He⁺ in a hard sphere with a rhombic field, an electric field and a magnetic field

In atomic units and without spin, H = ½(p + A)² − 2/r + 10(x² − y²) + 7z, with A = 4(−y, x, 0), in the continuum ball r < 1, with ψ = 0 at its wall. Enclose E, the lowest level with L_z ≡ 0 mod 2. Levels are counted within that sector.

Bounds are rounded outwards (lower ones and floors down, upper ones up). Gaps come from the printed numbers.

Split off U = 10(x² − y²) + 7z + 8(x² + y²), which is at least −10 − 7 = −17 in the ball. The rest, including 4L_z, separates, and local energies bound its first levels:
level | orbital (m) | at least | with U = −17
1 | 1s | −0.51 | −17.51
2 | 3d (−2) | 5.31 | −11.69
3 | 2p (0) | 6.30 | −10.70
4 | 3d (0) | 13.31 | −3.69
5 | 2s | 13.31 | −3.69
6 | 4f (−2) | 13.36 | −3.64
7 | 5g (−4) | 14.58 | −2.42
8 | 3d (2) | 21.31 | 4.31
9 | 4f (0) | 21.36 | 4.36
10 | 5g (−2) | 22.58 | 5.58
11 | 6h (−4) | 24.98 | 7.98

Try f = (1 − r)Y(0, 0), where Y(ℓ, m) are normalized spherical harmonics with Condon–Shortley signs.
  (x² − y²)Y(0, 0) = r²[(√30/15)Y(2, 2) + (√30/15)Y(2, −2)], and ⟨r²⟩ = 2/7.
  zY(0, 0) = r[(√3/3)Y(1, 0)], and ⟨r⟩ = 1/2.
  (x² + y²)Y(0, 0) = r²[(2/3)Y(0, 0) − (2√5/15)Y(2, 0)], and ⟨r²⟩ = 2/7.
With ⟨½p²⟩ = 5 and ⟨1/r⟩ = 5/2, E ≤ 5 − 5 + 32/21 ≤ 1.53, and the variance is 24.92. Temple's bound E ≥ ⟨H⟩ − variance/(ρ − ⟨H⟩) needs a floor ρ under level 2 but above ⟨H⟩, and −11.69 is too low.

To raise it, replace U by sU − 17(1 − s), so that every level rises with s. A floor ρ for one level then stays valid at larger s. There, each negative root of (H − ρ)v = μ(H − ρ)²v in a basis gives a floor ρ + 1/μ for one of the levels below (Lehmann). With 511 polynomials, and each s chosen beforehand from their Ritz values:
s | floor used | new floors, from level 1 | seconds, given the matrices
0.1 | 7.98 for level 11 | −15.70, −9.71, −8.90, −1.90, −1.75, −1.69, −0.34, 6.25, 6.29, 7.53 | 0.6
0.4 | 6.25 for level 8 | −10.37, −3.89, −3.55, 3.48, 4.03, 4.11, 5.82 | 0.09
0.45 | 5.82 for level 7 | −9.49, −2.94, −2.67, 4.38, 4.98, 5.06 | 0.08
0.8 | 4.38 for level 4 | −3.46, 3.38, 3.60 | 0.08
With ρ = 3.38 as the floor for level 2, the single function f gives E ≥ 1.524 − 24.92/1.856 ≥ −12. Three orthogonal functions, each normalized, do better:
function | row of H | row of H² | coefficient
(1 − r)Y(0, 0) | 1.52, 3.65, 2.16 | 27.24, 87.85, 24.66 | 10
(1 − r)(r − 1/2)Y(0, 0) | 3.65, 15.78, 1.43 | 87.85, 408.75, 50.39 | −2
r(1 − r)Y(1, 0) | 2.16, 1.43, 8.33 | 24.66, 50.39, 125.78 | −1
That mixture has ⟨H⟩ ≈ 39.97/105 ≈ 0.38, ⟨H²⟩ ≈ 679.14/105 ≈ 6.47 and variance 6.33, so −1.8 ≤ E ≤ 0.4.

Lehmann's lower bound is Temple's for the best mixture. Here it and Ritz's upper bound use polynomials in r, x, y and z that vanish at the wall, and Δ ≈ 6.88 is the distance to level 2.
degree | functions | Lehmann from 3.38 | Ritz | gap/Δ | seconds, given the matrices
1 | 1 | −12 | 2 | 2.0 | 0.003
2 | 3 | −1.8 | 0.3 | 0.31 | 0.003
3 | 8 | −0.46 | −0.01 | 0.065 | 0.004
4 | 16 | −0.156 | −0.072 | 0.012 | 0.003
5 | 29 | −0.104 | −0.079 | 0.0036 | 0.004
7 | 72 | −0.08207 | −0.08150 | 8.3e-5 | 0.006
9 | 145 | −0.0815300 | −0.0815245 | 8.0e-7 | 0.01
The first floor, −11.69, is below E itself.

The best function has ⟨x² − y²⟩ ≈ −0.0290 (f has 0), ⟨z⟩ ≈ −0.148 (f has 0) and ⟨x² + y²⟩ ≈ 0.134 (f has 0.190), and its largest weights are 0.9094 on Y(0, 0), 0.0696 on Y(1, 0), 0.0132 on Y(2, −2), 0.0051 on Y(2, 0) and 0.0014 on Y(2, 2) (uncertified).

Scaling the applied fields:
factor | steps in s | level 2's floor before | after | lower | upper
0.1 | 1 | 4.60 | 6.30 | −0.4951 | −0.4950
0.3 | 2 | 1.20 | 6.35 | −0.4563 | −0.4562
0.7 | 5 | −5.60 | 6.56 | −0.2775 | −0.2774
1 | 4 | −11.69 | 3.38 | −0.0816 | −0.0815
At factor 1.3 no bound was found.